Heisenberg network of seven spins with a staggered mode

With Pauli matrices X, Y, Z, and no cut-off on the quanta, whose energy is the unit,
H = h + a†a + gV(a + a†), g = 0.2,
h = 0.25(X₁X₂ + Y₁Y₂ + Z₁Z₂ + X₂X₃ + Y₂Y₃ + Z₂Z₃ + X₂X₇ + Y₂Y₇ + Z₂Z₇ + X₃X₄ + Y₃Y₄ + Z₃Z₄ + X₃X₆ + Y₃Y₆ + Z₃Z₆ + X₃X₇ + Y₃Y₇ + Z₃Z₇ + X₄X₅ + Y₄Y₅ + Z₄Z₅ + X₅X₆ + Y₅Y₆ + Z₅Z₆),
V = Z₁ − Z₂ + Z₃ − Z₄ + Z₅ − Z₆ + Z₇.
Enclose the lowest energy E.

Bounds are rounded outwards (lower ones down, upper ones up). Gaps come from the printed numbers.

h has the lowest level −3.096. With |A|² = A†A, dropping |a + gV|² leaves h − 0.04V² ≥ −4.141, where
V² = 7 − 2(Z₁Z₂ − Z₁Z₃ + Z₁Z₄ − Z₁Z₅ + Z₁Z₆ − Z₁Z₇ + Z₂Z₃ − Z₂Z₄ + Z₂Z₅ − Z₂Z₆ + Z₂Z₇ + Z₃Z₄ − Z₃Z₅ + Z₃Z₆ − Z₃Z₇ + Z₄Z₅ − Z₄Z₆ + Z₄Z₇ + Z₅Z₆ − Z₅Z₇ + Z₆Z₇).
The bound ignores the commutators
C = [h, V] = i(X₁Y₂ − Y₁X₂ − X₂Y₃ + Y₂X₃ − X₂Y₇ + Y₂X₇ + X₃Y₄ − Y₃X₄ + X₃Y₆ − Y₃X₆ − X₄Y₅ + Y₄X₅ + X₅Y₆ − Y₅X₆),
D = [V, C] = −4(X₁X₂ + Y₁Y₂ + X₂X₃ + Y₂Y₃ + X₂X₇ + Y₂Y₇ + X₃X₄ + Y₃Y₄ + X₃X₆ + Y₃Y₆ + X₄X₅ + Y₄Y₅ + X₅X₆ + Y₅Y₆),
C†C = 14 − 2(Z₁Z₂ − X₁X₃ − Y₁Y₃ − X₁X₇ − Y₁Y₇ + Z₂Z₃ − X₂X₄ − Y₂Y₄ − X₂X₆ − Y₂Y₆ + Z₂Z₇ + Z₃Z₄ + Z₃Z₆ − X₃X₇ − Y₃Y₇ + Z₄Z₅ + Z₅Z₆) + 4(X₃X₅ + Y₃Y₅ + X₄X₆ + Y₄Y₆) + 2(X₁Y₂X₃Y₄ − X₁Y₂Y₃X₄ − Y₁X₂X₃Y₄ + Y₁X₂Y₃X₄ + X₁Y₂X₃Y₆ − X₁Y₂Y₃X₆ − Y₁X₂X₃Y₆ + Y₁X₂Y₃X₆ − X₁Y₂X₄Y₅ + X₁Y₂Y₄X₅ + Y₁X₂X₄Y₅ − Y₁X₂Y₄X₅ + X₁Y₂X₅Y₆ − X₁Y₂Y₅X₆ − Y₁X₂X₅Y₆ + Y₁X₂Y₅X₆ + X₂Y₃X₄Y₅ − X₂Y₃Y₄X₅ − Y₂X₃X₄Y₅ + Y₂X₃Y₄X₅ − X₂X₃Y₄Y₇ + X₂Y₃X₄Y₇ + Y₂X₃Y₄X₇ − Y₂Y₃X₄X₇ − X₂Y₃X₅Y₆ + X₂Y₃Y₅X₆ + Y₂X₃X₅Y₆ − Y₂X₃Y₅X₆ − X₂X₃Y₆Y₇ + X₂Y₃X₆Y₇ + Y₂X₃Y₆X₇ − Y₂Y₃X₆X₇ + X₂X₄Y₅Y₇ − X₂Y₄X₅Y₇ − Y₂X₄Y₅X₇ + Y₂Y₄X₅X₇ − X₂X₅Y₆Y₇ + X₂Y₅X₆Y₇ + Y₂X₅Y₆X₇ − Y₂Y₅X₆X₇ − X₃X₄Y₅Y₆ − X₃Y₄Y₅X₆ − Y₃X₄X₅Y₆ − Y₃Y₄X₅X₆) + 4(X₃Y₄X₅Y₆ + Y₃X₄Y₅X₆).

Eigenstates have ⟨[H, Va]⟩ = ⟨(C − V)a − gV²⟩ = 0. Adding cg times this and its adjoint turns the square into |a + g(1 − c)V − gcC|², and leaves h − g²[(1 + c²)V² − c(1 − c)D + c²C†C]. Its lowest level, a lower bound on E for any c, is at least −4.106 at c = 0.05, −4.088 at 0.1, −4.088 at 0.15, −4.106 at 0.2 and −4.143 at 0.25 (near the best of eleven values tried, 60 ms in all). For c = 0.15 the operator is
h − 0.0409V² + 0.0051D − 0.0009C†C.

The adiabatic bound works with the coordinate q = (a + a†)/2 instead. The zero-point energy of an oscillator of frequency κ gives a†a ≥ (1 − κ²)q² − (1 − κ)/2, and what is left can be minimized at each q. The lowest level of h + 0.4qV is concave in q, so it lies above its chords, and its slope is at most 2.8 in size. At q = 0, ±0.2, …, ±1.6 it is at least −3.096, −3.254, −3.574, −3.983, −4.436, −4.917, −5.414, −5.924, −6.441. With κ = 0.15 the worst piece is −2.354 − 2.55q + 0.9775q² − 0.425, at q ≈ 1.304, so E ≥ −4.443. A finer and wider grid gives −4.441 at κ = 0.15, and a coherent state at q = 1.25 gives E ≤ −3.977.

Ritz gives −3.453 with 1 quantum, −3.710 with 2, −3.951 with 4 and −4.00965 with 8. From below, E ≥ x if every 128×128 pivot Fₙ = h + n − x − (n + 1)g²VFₙ₊₁⁻¹V is positive, where a completed square shows Fₙ ≥ n/2 for large n. With that and Ritz at 22 quanta, E is in [−4.0100676, −4.0100675] (0.4 s). Relative to the shift from h's level (≈ 0.914) the gaps are 14% (square), 8.5% (commutator) and 47% (adiabatic).

uncertified means | h | V² | D | C†C
lowest level at c = 0 | −2.65 | 37.35 | 21.97 | 19.93
at c = 0.15 | −2.55 | 39.64 | 19.83 | 21.56
Ritz state, with ⟨a†a⟩ ≈ 1.5 | −2.42 | 41.49 | 17.45 | 26.34

As g varies, with the lower bounds on the left:
g | square | commutator (c) | adiabatic (κ) | E | coherent state
0.05 | −3.136 | −3.127 (0.25) | −3.175 (0.88) | [−3.117, −3.116] | −3.097
0.1 | −3.272 | −3.238 (0.25) | −3.370 (0.6) | [−3.196, −3.195] | −3.109
0.15 | −3.567 | −3.508 (0.2) | −3.763 (0.3) | [−3.424, −3.423] | −3.342
0.2 | −4.141 | −4.088 (0.15) | −4.441 (0.15) | [−4.011, −4.010] | −3.977
0.3 | −6.284 | −6.251 (0.05) | −6.679 (0.05) | [−6.204, −6.203] | −6.190
0.4 | −9.573 | −9.550 (0.05) | −10.008 (0.05) | [−9.518, −9.517] | −9.512